The anatomy of a DQG certificate for H₂SiPH, (6e, 6o)

The model geometry is planar Cs, with these bond lengths in Å: Si–P 2.07; Si–H1 1.49; Si–H2 1.49; P–H3 1.43. Angles: H1–Si–P 122°, H2–Si–P 127°, H3–P–Si 91°. Dihedral: H1–Si–P–H3 180°. H is the Coulomb Hamiltonian of 6 electrons in the 6 natural orbitals of a ¹A′ CASSCF/cc-pVDZ solution, with 13 inner orbitals (11 a′, 2 a″) kept full. This finite model is defined by its integrals in double precision, and its lower bounds say nothing about the continuum.

Orbitals (Cs labels; main atomic weights):
1 (a′): σ(P–H3); P 3p 52%, H3 1s 34%
2 (a′): σ(Si–P); P 3p 51%, Si 3p 18%
3 (a″): π(Si–P); P 3p 60%, Si 3p 39%
4 (a″): π*(Si–P); Si 3p 58%, P 3p 40%
5 (a′): σ*(Si–P); P 3p 43%, Si 3s 24%
6 (a′): σ*(P–H3); H3 1s 41%, P 3p 33%

The determinant Φ with occupations |222000⟩ lies at −631.3720 hartree. E is H's lowest singlet eigenvalue, in millihartree (mEh) from there, and −E will be called the correlation energy. Which spin and symmetry blocks of the D, Q and G conditions carry the lower bound, and which squares hold its slack?

Energy bounds are rounded outwards (lower ones down, upper ones up). The gaps and percentages that follow come from the printed numbers, except the channels' shares in Φ and Ψ, which are rounded to add up to 100%.

⟨H⟩ is linear in the one- and two-electron density matrices (the moments), so its minimum under conditions that every state obeys is a lower bound, here certified in interval arithmetic. The minimizing moments are called the optimum. With annihilators a, occupations n = a†a and their total N, ⟨B†B⟩ ≥ 0 for any linear combination B of monomials aa (D), a†a† (Q) or a†a (G). For aaa (T1) or a†aa (T2), the three-electron terms cancel in ⟨B†B + BB†⟩ ≥ 0. T2′ is ⟨B†B + CC†⟩ ≥ 0, where C is of type a†aa and B adds single annihilators to it. The moments are spin-invariant, and obey the sum rules ⟨X(N − 6)⟩ = ⟨XS_z⟩ = 0 for X = 1 or a†a. So the 6 electrons form 6 singlet and 9 triplet pairs, as do the 6 holes. The singlet operators are P(p,q) = (a_p↑a_q↓ + a_q↑a_p↓)/√2, P(p,p) = a_p↑a_p↓ and C(p,q) = (a†_p↑a_q↑ + a†_p↓a_q↓)/√2, and the triplets are represented by R(p,q) = a_p↑a_q↑ and M(p,q) = a†_p↑a_q↓. Each condition thus splits into a singlet and a triplet channel, which are matrices with a row for each operator.

Full CI (95 ¹A′ functions) gives a state Ψ with the leading weights |222000⟩ 0.933, |220200⟩ 0.033, |211110⟩ 0.011, |022002⟩ 0.0051, |202020⟩ 0.0037, |112011⟩ 0.0036 and occupations 1.978, 1.971, 1.915, 0.085, 0.029, 0.023. Ψ proves E ≤ −56.0039 and is numerically exact, so a lower bound's gap to that is its own slack. DQG gives E ≥ −59.36 in 0.2 s, a gap of 3.3561 mEh, or 6.0% of the correlation energy.

The multipliers found write H − L = Σ w B†B, with L the bound and w ≥ 0 in mEh, up to the sum rules and the spin average. So in Φ the squares add up to −L = 59.36 mEh. These are the largest, with the leading terms of each normalized B (all such details are uncertified).
block | terms of B that annihilate Φ | its other terms | w | ⟨B†B⟩ in Φ | product
G singlet A′ | 0.70 C(2,5) + 0.45 C(1,6) − 0.43 C(3,4) + … | −0.18 C(4,3) + 0.11 C(5,2) + 0.07 C(6,1) + … | 609 | 0.050 | 30.5
G triplet A′ | 0.78 M(1,6) − 0.43 M(2,6) − 0.32 M(1,5) + … | −0.09 M(6,1) + 0.05 M(6,2) − 0.04 M(5,2) + 0.03 M(5,1) + 0.03 M(4,3) | 626 | 0.013 | 8.14
G singlet A′ | 0.44 C(1,6) − 0.36 C(2,6) − 0.35 C(1,2) + … | 0.26 C(1,1) − 0.19 C(3,3) − 0.07 C(2,2) + 0.05 C(6,1) + … | 876 | 0.0048 | 4.20
G triplet A′ | 0.49 M(3,4) − 0.48 M(2,5) − 0.37 M(1,5) + … | −0.12 M(4,3) + 0.06 M(5,2) + 0.03 M(5,1) + 0.02 M(6,1) + … | 187 | 0.018 | 3.37
That is 78% of the sum.

In Ψ they add up to the gap, and the bound would be exact if every B annihilated Ψ. These are the largest there.
block | terms of B that annihilate Φ | its other terms | w | ⟨B†B⟩ in Ψ | product
G singlet A′ | 0.70 C(2,5) + 0.45 C(1,6) − 0.43 C(3,4) + … | −0.18 C(4,3) + 0.11 C(5,2) + 0.07 C(6,1) + … | 609 | 0.00061 | 0.371
G singlet A″ | 0.60 C(2,3) − 0.40 C(4,6) − 0.36 C(5,4) + … | −0.01 C(5,3) − 0.01 C(6,3) + … | 130 | 0.0024 | 0.312
G triplet A′ | 0.42 M(6,6) + 0.39 M(2,5) − 0.33 M(1,2) + … | 0.07 M(4,3) − 0.04 M(5,2) − 0.03 M(6,1) − 0.01 M(5,1) | 326 | 0.00085 | 0.277
G singlet A′ | 0.71 C(3,4) + 0.39 C(1,2) + 0.35 C(1,6) + … | 0.09 C(4,3) + 0.07 C(2,2) − 0.06 C(1,1) − 0.04 C(5,2) − 0.03 C(6,2) + … | 121 | 0.0023 | 0.278
That is 37% of the sum.

Each channel's share of those two sums, over all its squares before rounding, and the bound without it:
channel | rows | in Φ | in Ψ | E ≥ without it | factor on the gap
D singlet | 21 | 7% | 8% | −61.44 | ×1.62
D triplet | 15 | < 1% | 4% | −59.40 | ×1.01
Q singlet | 21 | 5% | 4% | −61.00 | ×1.49
Q triplet | 15 | < 1% | 3% | −59.37 | ×1.00
G singlet | 36 | 63% | 62% | −173.0 | ×34.9
G triplet | 36 | 25% | 19% | −64.49 | ×2.53

Without the G singlet, the optimum violates G, for example on orbitals 2 [σ(Si–P)], 3 [π(Si–P)], 4 [π*(Si–P)] and 5 [σ*(Si–P)]. Take B₁ = a†₄↑a₃↑, B₂ = a†₂↑a₅↑ and B₃ = a†₂↓a₅↓.
rounded mean of | Ψ | optimum
B₁†B₁ = n₃↑(1−n₄↑) = n₃↑ − n₃↑n₄↑ | 0.955 | 0.930
B₂†B₂ = (1−n₂↑)n₅↑ = n₅↑ − n₂↑n₅↑ | 0.010 | 0.060
B₃†B₃ = (1−n₂↓)n₅↓ = n₅↓ − n₂↓n₅↓ | 0.010 | 0.060
B₁†B₂ = a†₃↑a₄↑a†₂↑a₅↑ = −a†₂↑a†₃↑a₅↑a₄↑ | 0.029 | 0.244
B₁†B₃ = a†₃↑a₄↑a†₂↓a₅↓ = −a†₂↓a†₃↑a₅↓a₄↑ | 0.061 | 0.244
B₂†B₃ = a†₅↑a₂↑a†₂↓a₅↓ = −a†₂↓a†₅↑a₅↓a₂↑ | 0.004 | −0.001
For B = B₁ − 2B₂ − 2B₃, the last column gives ⟨B†B⟩ = 0.930 + 4×0.060 + 4×0.060 − 4×0.244 − 4×0.244 − 8×0.001 = −0.550, against 0.707 in Ψ.

Without the G triplet, the optimum violates G, for example on orbitals 1 [σ(P–H3)], 3 [π(Si–P)], 4 [π*(Si–P)] and 6 [σ*(P–H3)]. Take B₁ = a†₄↑a₃↓, B₂ = a†₃↑a₄↓ and B₃ = a†₁↑a₆↓.
rounded mean of | Ψ | optimum
B₁†B₁ = n₃↓(1−n₄↑) = n₃↓ − n₃↓n₄↑ | 0.950 | 0.949
B₂†B₂ = (1−n₃↑)n₄↓ = n₄↓ − n₃↑n₄↓ | 0.035 | 0.042
B₃†B₃ = (1−n₁↑)n₆↓ = n₆↓ − n₁↑n₆↓ | 0.008 | 0.013
B₁†B₂ = a†₃↓a₄↑a†₃↑a₄↓ = −a†₃↑a†₃↓a₄↓a₄↑ | 0.179 | 0.195
B₁†B₃ = a†₃↓a₄↑a†₁↑a₆↓ = −a†₁↑a†₃↓a₆↓a₄↑ | −0.017 | −0.067
B₂†B₃ = a†₄↓a₃↑a†₁↑a₆↓ = −a†₁↑a†₄↓a₆↓a₃↑ | −0.005 | −0.003
For B = B₁ − 4B₂ + 3B₃, the last column gives ⟨B†B⟩ = 0.949 + 16×0.042 + 9×0.013 − 8×0.195 − 6×0.067 + 24×0.003 = −0.152, against 0.168 in Ψ.

Without the D singlet, the optimum violates D, for example on orbitals 3 [π(Si–P)], 4 [π*(Si–P)] and 6 [σ*(P–H3)]. Take B₁ = a₃↓a₃↑, B₂ = a₄↓a₄↑ and B₃ = a₆↓a₆↑.
rounded mean of | Ψ | optimum
B₁†B₁ = n₃↑n₃↓ | 0.950 | 0.949
B₂†B₂ = n₄↑n₄↓ | 0.035 | 0.041
B₃†B₃ = n₆↑n₆↓ | 0.008 | 0.008
B₁†B₂ = a†₃↑a†₃↓a₄↓a₄↑ | −0.179 | −0.190
B₁†B₃ = a†₃↑a†₃↓a₆↓a₆↑ | −0.009 | −0.058
B₂†B₃ = a†₄↑a†₄↓a₆↓a₆↑ | 0.002 | −0.009
For B = B₁ + 3B₂ + 3B₃, the last column gives ⟨B†B⟩ = 0.949 + 9×0.041 + 9×0.008 − 6×0.190 − 6×0.058 − 18×0.009 = −0.260, against 0.245 in Ψ.

Without the Q singlet, the optimum violates Q, for example on orbitals 1 [σ(P–H3)], 3 [π(Si–P)] and 4 [π*(Si–P)]. Take B₁ = a†₄↑a†₄↓, B₂ = a†₃↑a†₃↓ and B₃ = a†₁↑a†₁↓.
rounded mean of | Ψ | optimum
B₁†B₁ = (1−n₄↑)(1−n₄↓) = 1 − n₄↑ − n₄↓ + n₄↑n₄↓ | 0.950 | 0.948
B₂†B₂ = (1−n₃↑)(1−n₃↓) = 1 − n₃↑ − n₃↓ + n₃↑n₃↓ | 0.035 | 0.040
B₃†B₃ = (1−n₁↑)(1−n₁↓) = 1 − n₁↑ − n₁↓ + n₁↑n₁↓ | 0.006 | 0.005
B₁†B₂ = a₄↓a₄↑a†₃↑a†₃↓ = a†₃↑a†₃↓a₄↓a₄↑ | −0.179 | −0.190
B₁†B₃ = a₄↓a₄↑a†₁↑a†₁↓ = a†₁↑a†₁↓a₄↓a₄↑ | −0.005 | −0.022
B₂†B₃ = a₃↓a₃↑a†₁↑a†₁↓ = a†₁↑a†₁↓a₃↓a₃↑ | 0.002 | −0.009
For B = B₁ + 4B₂ + 4B₃, the last column gives ⟨B†B⟩ = 0.948 + 16×0.040 + 16×0.005 − 8×0.190 − 8×0.022 − 32×0.009 = −0.316, against 0.198 in Ψ.

Dropping a single symmetry block of G gives these lower bounds, and factors on the gap.
symmetry | rows | singlet | triplet
A′ | 20 | −173.0 (×34.9) | −64.44 (×2.51)
A″ | 16 | −63.16 (×2.13) | −59.40 (×1.01)

Adding three-index channels to DQG, one at a time:
added | rows | E ≥ | gap closed | seconds
T1 doublet | 70 | −56.681 | 80% | 0.3
T1 quartet | 20 | −59.19 | 5.1% | 0.2
T2′ doublet | 222 | −56.1087 | 97% | 0.8
T2′ quartet | 90 | −56.763 | 77% | 0.3
all four | 402 | −56.1059 | 97% | 1.1